Temple's inequality for a Coulomb-plus-quadratic potential in five dimensions

(a) A particle in five dimensions has H = −∇² + V with V = r²/10 − 4/r (ħ²/2m = 1). E₀ is its lowest energy with angular momentum ℓ = 2. Enclose E₀ from the mean and variance of H in simple states, with a proved bound on the next level.
(b) As in (a), with V = r²/10 − 6/r.
(c) As in (a), with V = r²/10 − 10/r.

Bounds are rounded outwards (lower ones down, upper ones up), ρ is rounded down, and energy variances are rounded up. Gaps and percentages come from the rounded numbers as printed.

(a) Writing ψ = r²Yf(r), with Y a spherical harmonic, makes f a radial function in 9 dimensions, with ∇²f = f″ + 8f′/r and weight r⁸.

Let E₁ be the next level in this sector. The isotonic potential V₀ = 25r²/256 − 6/r² has levels eₙ = (5/16)(4n + 7). Since
  r²(V − V₀ + 2/3) = 3r⁴/1280 + 2r²/3 − 4r + 6 = (2/3)(r − 3)² + 3r⁴/1280 ≥ 0
min–max gives E₁ ≥ 55/16 − 2/3 = 133/48.

If E₁ ≥ ρ, then (H − E₀)(H − ρ) ≥ 0, so a state of mean energy η < ρ and variance σ² gives Temple's bounds η − σ²/(ρ − η) ≤ E₀ ≤ η. Take ρ = 11/4.

For f = φ = r² e^(−2r), (H + 4)f = (r²/10 + 20/r − 18/r²)φ. Averaging over the normalized φ², ⟨rⁿ⁺¹⟩/⟨rⁿ⟩ = (n + 13)/4, so ⟨1/r⁴⟩ = 32/1485, ⟨1/r³⟩ = 8/165, ⟨1/r²⟩ = 4/33, ⟨1/r⟩ = 1/3, ⟨r⟩ = 13/4, ⟨r²⟩ = 91/8 and ⟨r⁴⟩ = 1365/8. Then
  (f, (H + 4)f) = ⟨r²/10 + 20/r − 18/r²⟩ = 91/80 + 20/3 − 24/11 = 14843/2640
  ‖(H + 4)f‖² = ⟨r⁴/100 + 4r − 18/5 + 400/r² − 720/r³ + 324/r⁴⟩ = 273/160 + 13 − 18/5 + 1600/33 − 384/11 + 384/55 = 33437/1056
so η = −4 + 14843/2640 = 4283/2640 and σ² = 33437/1056 − (14843/2640)² < 0.0531. Thus E₀ ≥ 4283/2640 − 0.0531/(11/4 − 4283/2640) > 1.575.

So 1.575 ≤ E₀ ≤ 1.623, a gap of 2.7% of the kinetic energy (1.79). Numerically (uncertified) E₀ ≈ 1.6107. On the same scale the lower bound misses it by 2.0%, and the upper by 0.69%. By Eckart's inequality this state has a squared overlap of at least (ρ − η)/(ρ − E₀) ≥ (2977/2640)/(11/4 − 1.575) ≥ 0.959 with the true one.

(b) The isotonic potential V₀ = 25r²/256 − 495/(64r²) has levels eₙ = (5/16)(4n + 25/4). Since
  r²(V − V₀ + 7/6) = 3r⁴/1280 + 7r²/6 − 6r + 495/64 = (64/55)(r − 165/64)² + 3r⁴/1280 + r²/330 ≥ 0
min–max gives E₁ ≥ 205/64 − 7/6 = 391/192.

Take ρ = 2.

For f = φ = r^(3/2) e^(−2r), (H + 4)f = (r²/10 + 16/r − 51/(4r²))φ. Averaging over the normalized φ², ⟨rⁿ⁺¹⟩/⟨rⁿ⟩ = (n + 12)/4, so ⟨1/r⁴⟩ = 16/495, ⟨1/r³⟩ = 32/495, ⟨1/r²⟩ = 8/55, ⟨1/r⟩ = 4/11, ⟨r⟩ = 3, ⟨r²⟩ = 39/4 and ⟨r⁴⟩ = 4095/32. Then
  (f, (H + 4)f) = ⟨r²/10 + 16/r − 51/(4r²)⟩ = 39/40 + 64/11 − 102/55 = 2173/440
  ‖(H + 4)f‖² = ⟨r⁴/100 + 16r/5 − 51/20 + 256/r² − 408/r³ + 2601/(16r⁴)⟩ = 819/640 + 48/5 − 51/20 + 2048/55 − 4352/165 + 289/55 = 103255/4224
so η = −4 + 2173/440 = 413/440 and σ² = 103255/4224 − (2173/440)² < 0.0548. Thus E₀ ≥ 413/440 − 0.0548/(2 − 413/440) > 0.887.

So 0.887 ≤ E₀ ≤ 0.939, a gap of 2.5% of the kinetic energy (2.06). Numerically (uncertified) E₀ ≈ 0.9264. On the same scale the lower bound misses it by 1.9%, and the upper by 0.61%. By Eckart's inequality this state has a squared overlap of at least (ρ − η)/(ρ − E₀) ≥ (467/440)/(2 − 0.887) ≥ 0.953 with the true one.

(c) The Coulomb potential V₀ = −16/r has levels eₙ = −64/(n + 4)². Since
  r(V − V₀ − 23/8) = r³/10 − 23r/8 + 6 = (1/10)r(r − 10/3)² + (2/3)(r − 3)² + r/72 ≥ 0
min–max gives E₁ ≥ −64/25 + 23/8 = 63/200.

Take ρ = 3/10.

For f = φ = e^(−7r/4), (H + 49/16)f = (r²/10 + 4/r)φ. Averaging over the normalized φ², ⟨rⁿ⁺¹⟩/⟨rⁿ⟩ = 2(n + 9)/7, so ⟨1/r²⟩ = 7/32, ⟨1/r⟩ = 7/16, ⟨r⟩ = 18/7, ⟨r²⟩ = 360/49 and ⟨r⁴⟩ = 190080/2401. Then
  (f, (H + 49/16)f) = ⟨r²/10 + 4/r⟩ = 36/49 + 7/4 = 487/196
  ‖(H + 49/16)f‖² = ⟨r⁴/100 + 4r/5 + 16/r²⟩ = 9504/12005 + 72/35 + 7/2 = 30487/4802
so η = −49/16 + 487/196 = −453/784 and σ² = 30487/4802 − (487/196)² = 961/5488. Thus E₀ ≥ −453/784 − (961/5488)/(3/10 + 453/784) > −0.778.

For f = (1 + 2r)φ with φ = e^(−2r), (H + 1)f = (r³/5 + r²/10 − 6r + 17 − 10/r)φ. Averaging over the normalized φ², ⟨rⁿ⁺¹⟩/⟨rⁿ⟩ = (n + 9)/4, so ⟨1/r²⟩ = 2/7, ⟨1/r⟩ = 1/2, ⟨r⟩ = 9/4, ⟨r²⟩ = 45/8, ⟨r³⟩ = 495/32, ⟨r⁴⟩ = 1485/32, ⟨r⁵⟩ = 19305/128 and ⟨r⁶⟩ = 135135/256. Then
  ‖f‖² = ⟨4r² + 4r + 1⟩ = 45/2 + 9 + 1 = 65/2
  (f, (H + 1)f) = ⟨2r⁴/5 + 2r³/5 − 119r²/10 + 28r − 3 − 10/r⟩ = 297/16 + 99/16 − 1071/16 + 63 − 3 − 5 = 205/16
  ‖(H + 1)f‖² = ⟨r⁶/25 + r⁵/25 − 239r⁴/100 + 28r³/5 + 177r²/5 − 206r + 409 − 340/r + 100/r²⟩ = 27027/1280 + 3861/640 − 70983/640 + 693/8 + 1593/8 − 927/2 + 409 − 170 + 200/7 = 54281/8960
so η = −1 + (205/16)/(65/2) = −63/104 and σ² = (54281/8960)/(65/2) − (41/104)² < 0.031. Thus E₀ ≥ −63/104 − 0.031/(3/10 + 63/104) > −0.640.

So −0.640 ≤ E₀ ≤ −0.605, a gap of 1.2% of the kinetic energy (2.84). Numerically (uncertified) E₀ ≈ −0.6160. On the same scale the lower bounds −0.778 and −0.640 miss it by 5.7% and 0.85%, and the upper bounds −0.577 and −0.605 by 1.4% and 0.39%. By Eckart's inequality the last state has a squared overlap of at least (ρ − η)/(ρ − E₀) ≥ (471/520)/(3/10 + 0.64) ≥ 0.963 with the true one.